A lower bound worked in full for fluorine azide (FNNN), (4e, 4o)

The model geometry is planar Cs, with these bond lengths in Å: N1–F 1.35; N1–N2 1.24; N2–N3 1.13. Angles: N1–N2–N3 180°, F–N1–N2 113°. H is the Coulomb Hamiltonian of 4 electrons in the 4 natural orbitals of a ¹A′ CASSCF/cc-pVDZ solution, with 13 inner orbitals (11 a′, 2 a″) kept full.

Orbitals (Cs labels; main atomic weights):
1 (a″): mixed π; N3 2p 63%, N2 2p 22%
2 (a′): in-plane π(N2–N3); N2 2p 51%, N3 2p 43%
3 (a′): in-plane π*(N2–N3); N3 2p 56%, N2 2p 39%
4 (a″): π*(N–N); N2 2p 41%, N3 2p 36%

With E_pq = Σ_σ a†_pσ a_qσ, and leaving out the constant energy of the nuclei and inner orbitals, H = Σ h_pq E_pq + ½ Σ (pq|rs)(E_pq E_rs − δ_qr E_ps). The integrals below, rounded to whole millihartrees (mEh), define this finite model, whose lower bounds say nothing about the continuum. Those not related to them by permutation symmetry are zero.
h₁₁ = −2033, h₂₂ = −2162, h₃₃ = −1796, h₄₄ = −1619, h₁₄ = 153, h₂₃ = −79
(11|11) = 532, (22|22) = 560, (33|33) = 620, (44|44) = 555, (11|22) = 488, (11|33) = 515, (11|44) = 521, (22|33) = 570, (22|44) = 501, (33|44) = 534
(12|12) = 19, (13|13) = 16, (14|14) = 164, (23|23) = 177, (24|24) = 16, (34|34) = 21
(11|14) = −87, (11|23) = 53, (12|13) = 8, (12|34) = −18, (13|24) = −14, (13|34) = −7, (14|22) = −27, (14|23) = −133, (14|33) = −66, (14|44) = −38, (22|23) = −8, (23|33) = 33, (23|44) = 5, (24|34) = −1

Enclose its lowest singlet energy E by a trial state and a certificate short enough to check.

Energy bounds are rounded outwards (lower ones down, upper ones up), and floors on eigenvalues and the certificate's constant are rounded down. Gaps come from the printed energies.

The determinant Φ with occupations |2200⟩ has E₀ = 2h₁₁ + 2h₂₂ + (11|11) + (22|22) + 4(11|22) − 2(12|12) = −5384. These orthogonal functions have its spin:
E₃₂E₄₁Φ, with squared norm 4 and coupling to Φ −2(13|24) + 4(14|23) = −504
E₃₂²Φ/2, with coupling to Φ (23|23) = 177, lies −2h₂₂ + 2h₃₃ − (22|22) + (33|33) − 4(11|22) + 4(11|33) + 2(12|12) − 2(13|13) = 906 above it
E₄₁²Φ/2, with coupling to Φ (14|14) = 164
E₃₁²E₄₂²Φ/4, with coupling to Φ 0
On Φ and these, H − E₀ has the lower triangle [0; −504, 4832; 177, −496, 906; 164, −496, 0, 909; 0, −504, 164, 177, 1823]. The coefficients 1, 0.07, −0.15, −0.14, 0.05 give E ≤ −5384 − 91.4727/1.0642 ≤ −5469.95. Full CI, which is numerically exact, gives E ≤ −5472.583, so the correlation energy E₀ − E is 88.583 mEh.

On 4 electrons, H is a sum over pairs of K = (h + h′)/3 + v, where h and h′ act on the pair's two electrons and v is their repulsion. A singlet has on average 3 singlet and 3 triplet pairs. Each costs at least K's lowest eigenvalue for its spin (the D condition). The normalized pair 11 has 2×(−2033)/3 + 532 = −823.3, and 12 has (−2033 − 2162)/3 + 488 ± 19. Here are K's blocks, as rounded lower triangles, each with a floor on its eigenvalues that was proved by exact elimination.
Singlet 11, 14, 22, 23, 33, 44: [−823.3; −50.9, −532.3; 19.0, 0, −881.3; 11.3, −32.0, −48.6, −572.3; 16.0, −9.9, 177.0, 9.4, −577.3; 164.0, 18.4, 16.0, −1.4, 21.0, −524.3] ≥ −969.8
Singlet 12, 13, 24, 34: [−891.3; 34.7, −745.3; 24.0, −151.0, −743.3; −147.0, −22.0, −22.3, −583.3] ≥ −962.0
Triplet 12, 13, 24, 34: [−929.3; 18.7, −777.3; −24.0, 115.0, −775.3; 119.0, 8.0, −20.3, −625.3] ≥ −976.3
Triplet 14, 23: [−860.3; −4.0, −926.3] ≥ −926.6
So E ≥ −3×969.8 − 3×976.3 = −5838.3, a gap of 413% of the correlation energy.

Holes give the Q condition. The full shell has the Fock elements F₁₁ = −2033 + 532 + 2×488 − 19 + 2×515 − 16 + 2×521 − 164 = 1348, F₂₂ = −2162 + 560 + 2×488 − 19 + 2×570 − 177 + 2×501 − 16 = 1304, F₃₃ = −1796 + 620 + 2×515 − 16 + 2×570 − 177 + 2×534 − 21 = 1848, F₄₄ = −1619 + 555 + 2×521 − 164 + 2×501 − 16 + 2×534 − 21 = 1847, F₁₄ = −151 and F₂₃ = 55, and the energy tr(h + F) = −1263. Its 4 holes have −F for h and the same repulsion, and form 3 singlet and 3 triplet pairs.
Singlet 11, 14, 22, 23, 33, 44: [−366.7; −51.9, −380.0; 19.0, 0, −309.3; 11.3, −32.0, −37.2, −303.7; 16.0, −9.9, 177.0, 20.7, −612.0; 164.0, 17.4, 16.0, −1.4, 21.0, −676.3] ≥ −752.7
Singlet 12, 13, 24, 34: [−377.0; 42.7, −534.3; 23.3, −151.0, −533.3; −147.0, −22.7, −14.3, −676.7] ≥ −737.7
Triplet 12, 13, 24, 34: [−415.0; 26.7, −566.3; −23.3, 115.0, −565.3; 119.0, 8.7, −12.3, −718.7] ≥ −759.9
Triplet 14, 23: [−708.0; −4.0, −657.7] ≥ −708.4
So E ≥ −1263 − 3×752.7 − 3×759.9 = −5800.8, a gap of 371%.

Subtracting squares first does better. Let γ_pq = ⟨E_pq⟩ and Γ_pq,rs = Σ_στ ⟨a†_pσ a†_qτ a_sτ a_rσ⟩ = Γ_qp,sr = Γ_rs,pq in a real state, so that ⟨H⟩ = Σ h_pq γ_pq + ½ Σ (pr|qs) Γ_pq,rs. ‖B‖² is ⟨B†B⟩ summed over any spin components, P†_pq = a†_p↑a†_q↓ + a†_q↑a†_p↓ (one term if p = q), and T†_pq creates a normalized triplet pair.
s₁ = ‖E₂₃ − 0.9E₁₄ + 0.3E₃₂ − 0.29E₄₁‖² = 0.0841γ₁₁ + 0.09γ₂₂ + γ₃₃ + 0.81γ₄₄ + 0.8941Γ₁₄,₄₁ + 1.09Γ₂₃,₃₂ + 0.522Γ₁₁,₄₄ − 1.12Γ₁₂,₄₃ − 1.974Γ₁₃,₄₂ + 0.6Γ₂₂,₃₃
s₂ = ‖T†₂₃‖² = 3 − 1.5γ₂₂ − 1.5γ₃₃ + 0.5Γ₂₃,₂₃ − 0.5Γ₂₃,₃₂
s₃ = ‖P†₂₂ + 0.57P†₁₁ + 0.21P†₃₃ + 0.16P†₄₄‖² = 1.3946 − 0.3249γ₁₁ − γ₂₂ − 0.0441γ₃₃ − 0.0256γ₄₄ + 0.16245Γ₁₁,₁₁ + 0.5Γ₂₂,₂₂ + 0.02205Γ₃₃,₃₃ + 0.0128Γ₄₄,₄₄ + 0.57Γ₁₁,₂₂ + 0.1197Γ₁₁,₃₃ + 0.0912Γ₁₁,₄₄ + 0.21Γ₂₂,₃₃ + 0.16Γ₂₂,₄₄ + 0.0336Γ₃₃,₄₄
s₄ = ‖P†₁₁ − 0.42P†₁₄ + 0.14P†₄₄ + 0.06P†₂₃‖² = 1.3796 − 1.1764γ₁₁ − 0.0036γ₂₂ − 0.0036γ₃₃ − 0.196γ₄₄ + 0.9576γ₁₄ + 0.5Γ₁₁,₁₁ + 0.1764Γ₁₄,₁₄ + 0.1764Γ₁₄,₄₁ + 0.0036Γ₂₃,₂₃ + 0.0036Γ₂₃,₃₂ + 0.0098Γ₄₄,₄₄ − 0.84Γ₁₁,₁₄ + 0.12Γ₁₁,₂₃ + 0.14Γ₁₁,₄₄ − 0.0504Γ₁₄,₂₃ − 0.0504Γ₁₄,₃₂ − 0.1176Γ₁₄,₄₄ + 0.0168Γ₂₃,₄₄
s₅ = ‖P†₁₂ + 0.66P†₁₃ − 0.15P†₃₄‖² = 2.9162 − 1.4356γ₁₁ − γ₂₂ − 0.4581γ₃₃ − 0.0225γ₄₄ + 0.198γ₁₄ − 1.32γ₂₃ + Γ₁₂,₁₂ + Γ₁₂,₂₁ + 0.4356Γ₁₃,₁₃ + 0.4356Γ₁₃,₃₁ + 0.0225Γ₃₄,₃₄ + 0.0225Γ₃₄,₄₃ + 1.32Γ₁₂,₁₃ + 1.32Γ₁₂,₃₁ − 0.3Γ₁₂,₃₄ − 0.3Γ₁₂,₄₃ − 0.198Γ₁₃,₃₄ − 0.198Γ₁₃,₄₃
s₆ = ‖P†₂₂ − 0.35P†₂₃ + 0.16P†₃₃‖² = 1.2706 − 1.1225γ₂₂ − 0.1481γ₃₃ + 0.812γ₂₃ + 0.5Γ₂₂,₂₂ + 0.1225Γ₂₃,₂₃ + 0.1225Γ₂₃,₃₂ + 0.0128Γ₃₃,₃₃ − 0.7Γ₂₂,₂₃ + 0.16Γ₂₂,₃₃ − 0.112Γ₂₃,₃₃
s₇ = ‖E₂₄ − 0.86E₁₃ + 0.41E₁₂ − 0.26E₄₃‖² = 0.1681γ₂₂ + 0.8072γ₃₃ + γ₄₄ − 0.7052γ₂₃ + 0.1681Γ₁₂,₂₁ + 0.7396Γ₁₃,₃₁ + Γ₂₄,₄₂ + 0.0676Γ₃₄,₄₃ − 0.7052Γ₁₂,₃₁ − 0.2132Γ₁₃,₂₄ + 0.4472Γ₁₃,₃₄ + 0.82Γ₁₄,₂₂ − 1.72Γ₁₄,₃₂ − 0.52Γ₂₃,₄₄
s₈ = ‖E₂₄ − 0.82E₁₂ + 0.77E₄₃ + 0.54E₁₃‖² = 0.6724γ₂₂ + 0.8845γ₃₃ + γ₄₄ − 0.8856γ₂₃ + 0.6724Γ₁₂,₂₁ + 0.2916Γ₁₃,₃₁ + Γ₂₄,₄₂ + 0.5929Γ₃₄,₄₃ − 0.8856Γ₁₂,₃₁ − 1.2628Γ₁₃,₂₄ + 0.8316Γ₁₃,₃₄ − 1.64Γ₁₄,₂₂ + 1.08Γ₁₄,₃₂ + 1.54Γ₂₃,₄₄
s₉ = ‖E₁₄ + 0.91E₂₃ + 0.03E₄₁‖² = 0.0009γ₁₁ + 0.8281γ₃₃ + γ₄₄ + 1.0009Γ₁₄,₄₁ + 0.8281Γ₂₃,₃₂ + 0.06Γ₁₁,₄₄ + 0.0546Γ₁₂,₄₃ + 1.82Γ₁₃,₄₂
s₁₀ = ‖E₁₃ − 0.72E₄₃ + 0.52E₁₂ + 0.45E₂₄‖² = 0.2704γ₂₂ + 1.5184γ₃₃ + 0.2025γ₄₄ + 1.04γ₂₃ + 0.2704Γ₁₂,₂₁ + Γ₁₃,₃₁ + 0.2025Γ₂₄,₄₂ + 0.5184Γ₃₄,₄₃ + 1.04Γ₁₂,₃₁ − 0.7488Γ₁₃,₂₄ − 1.44Γ₁₃,₃₄ + 0.468Γ₁₄,₂₂ + 0.9Γ₁₄,₃₂ − 0.648Γ₂₃,₄₄

In ⟨H⟩ − 213s₁ − 82.8s₂ − 27s₃ − 138s₄ − 39.2s₅ − 94.7s₆ − 38s₇ − 19s₈ − 45.9s₉ − 2s₁₀, these coefficients change:
constant: −3×82.8 − 1.3946×27 − 1.3796×138 − 2.9162×39.2 − 1.2706×94.7 ≥ −711.08
γ₁₁: −2033 − 0.0841×213 + 0.3249×27 + 1.1764×138 + 1.4356×39.2 − 0.0009×45.9 ≈ −1823.56
γ₂₂: −2162 − 0.09×213 + 1.5×82.8 + 27 + 0.0036×138 + 39.2 + 1.1225×94.7 − 0.1681×38 − 0.6724×19 − 0.2704×2 ≈ −1903.68
γ₃₃: −1796 − 213 + 1.5×82.8 + 0.0441×27 + 0.0036×138 + 0.4581×39.2 + 0.1481×94.7 − 0.8072×38 − 0.8845×19 − 0.8281×45.9 − 1.5184×2 ≈ −1939.66
γ₄₄: −1619 − 0.81×213 + 0.0256×27 + 0.196×138 + 0.0225×39.2 − 38 − 19 − 45.9 − 0.2025×2 ≈ −1866.21
γ₁₄: 306 − 0.9576×138 − 0.198×39.2 ≈ 166.09
γ₂₃: −158 + 1.32×39.2 − 0.812×94.7 + 0.7052×38 + 0.8856×19 − 1.04×2 ≈ −141.61
Γ₁₁,₁₁: 266 − 0.16245×27 − 0.5×138 ≈ 192.61
Γ₁₂,₁₂: 488 − 39.2 = 448.8
Γ₁₂,₂₁: 19 − 39.2 − 0.1681×38 − 0.6724×19 − 0.2704×2 ≈ −39.9
Γ₁₃,₁₃: 515 − 0.4356×39.2 ≈ 497.92
Γ₁₃,₃₁: 16 − 0.4356×39.2 − 0.7396×38 − 0.2916×19 − 2 ≈ −36.72
Γ₁₄,₁₄: 521 − 0.1764×138 ≈ 496.66
Γ₁₄,₄₁: 164 − 0.8941×213 − 0.1764×138 − 1.0009×45.9 ≈ −96.73
Γ₂₂,₂₂: 280 − 0.5×27 − 0.5×94.7 = 219.15
Γ₂₃,₂₃: 570 − 0.5×82.8 − 0.0036×138 − 0.1225×94.7 ≈ 516.5
Γ₂₃,₃₂: 177 − 1.09×213 + 0.5×82.8 − 0.0036×138 − 0.1225×94.7 − 0.8281×45.9 ≈ −63.88
Γ₂₄,₄₂: 16 − 38 − 19 − 0.2025×2 ≈ −41.41
Γ₃₃,₃₃: 310 − 0.02205×27 − 0.0128×94.7 ≈ 308.19
Γ₃₄,₃₄: 534 − 0.0225×39.2 ≈ 533.12
Γ₃₄,₄₃: 21 − 0.0225×39.2 − 0.0676×38 − 0.5929×19 − 0.5184×2 ≈ 5.25
Γ₄₄,₄₄: 277.5 − 0.0128×27 − 0.0098×138 ≈ 275.8
Γ₁₁,₁₄: −174 + 0.84×138 = −58.08
Γ₁₁,₂₂: 19 − 0.57×27 = 3.61
Γ₁₁,₂₃: 16 − 0.12×138 = −0.56
Γ₁₁,₃₃: 16 − 0.1197×27 ≈ 12.77
Γ₁₁,₄₄: 164 − 0.522×213 − 0.0912×27 − 0.14×138 − 0.06×45.9 ≈ 28.28
Γ₁₂,₁₃: 106 − 1.32×39.2 ≈ 54.26
Γ₁₂,₃₁: 16 − 1.32×39.2 + 0.7052×38 + 0.8856×19 − 1.04×2 = 5.8
Γ₁₂,₃₄: −28 + 0.3×39.2 = −16.24
Γ₁₂,₄₃: −266 + 1.12×213 + 0.3×39.2 − 0.0546×45.9 ≈ −18.19
Γ₁₃,₂₄: −36 + 0.2132×38 + 1.2628×19 + 0.7488×2 ≈ −2.41
Γ₁₃,₃₄: −14 + 0.198×39.2 − 0.4472×38 − 0.8316×19 + 1.44×2 ≈ −36.15
Γ₁₃,₄₂: −266 + 1.974×213 − 1.82×45.9 ≈ 70.92
Γ₁₃,₄₃: −132 + 0.198×39.2 ≈ −124.24
Γ₁₄,₂₂: −0.82×38 + 1.64×19 − 0.468×2 ≈ −0.94
Γ₁₄,₂₃: −36 + 0.0504×138 ≈ −29.04
Γ₁₄,₃₂: −28 + 0.0504×138 + 1.72×38 − 1.08×19 − 0.9×2 ≈ 22
Γ₁₄,₄₄: −76 + 0.1176×138 ≈ −59.77
Γ₂₂,₂₃: −16 + 0.7×94.7 = 50.29
Γ₂₂,₃₃: 177 − 0.6×213 − 0.21×27 − 0.16×94.7 ≈ 28.38
Γ₂₂,₄₄: 16 − 0.16×27 = 11.68
Γ₂₃,₃₃: 66 + 0.112×94.7 ≈ 76.61
Γ₂₃,₄₄: −2 − 0.0168×138 + 0.52×38 − 1.54×19 + 0.648×2 ≈ −12.52
Γ₃₃,₄₄: 21 − 0.0336×27 ≈ 20.09
Sharing each, unrounded, among its equal moments gives new integrals, and a new K.
Singlet 11, 14, 22, 23, 33, 44: [−830.48; −1.92, −830.00; 3.61, −0.66, −830.82; −0.40, −3.52, 2.18, −828.49; 12.77, −9.90, 28.38, 20.79, −676.72; 28.28, −3.12, 11.68, −8.85, 20.09, −692.54] ≥ −836.68
Singlet 12, 13, 24, 34: [−833.52; 6.43, −793.20; 0.68, 34.26, −797.04; −17.21, −52.51, −19.60, −730.26] ≥ −836.66
Triplet 12, 13, 24, 34: [−753.71; 0.63, −719.76; −0.68, −36.67, −714.23; 0.97, 16.36, −17.60, −740.75] ≥ −753.81
Triplet 14, 23: [−636.54; −25.52, −700.73] ≥ −709.65
So E ≥ −711.08 − 3×836.68 − 3×753.81 = −5482.55, a gap of 11%, and with the short trial state −5482.55 ≤ E ≤ −5469.95.

What each square buys, with the weights optimized afresh each time:
square | E ≥ with those up to it | E ≥ with all but it
s₁ | −5658.6 | −5737
s₂ | −5595.0 | −5569.0
s₃ | −5570.4 | −5509.5
s₄ | −5563.6 | −5538.7
s₅ | −5537.2 | −5540.8
s₆ | −5513.9 | −5527.4
s₇ | −5496.9 | −5506.5
s₈ | −5489.6 | −5496.9
s₉ | −5482.2 | −5488.7
s₁₀ | −5482.0 | −5482.2

A semidefinite program over all squares of aa, a†a† and a†a (DQG) certifies −5475.87 (a gap of 3.7%, in 0.02 s). Adding T1 and T2′, the sums of two squares of cubic operators whose three-electron terms cancel, gives −5473.380 (a gap of 0.90%, in 0.07 s).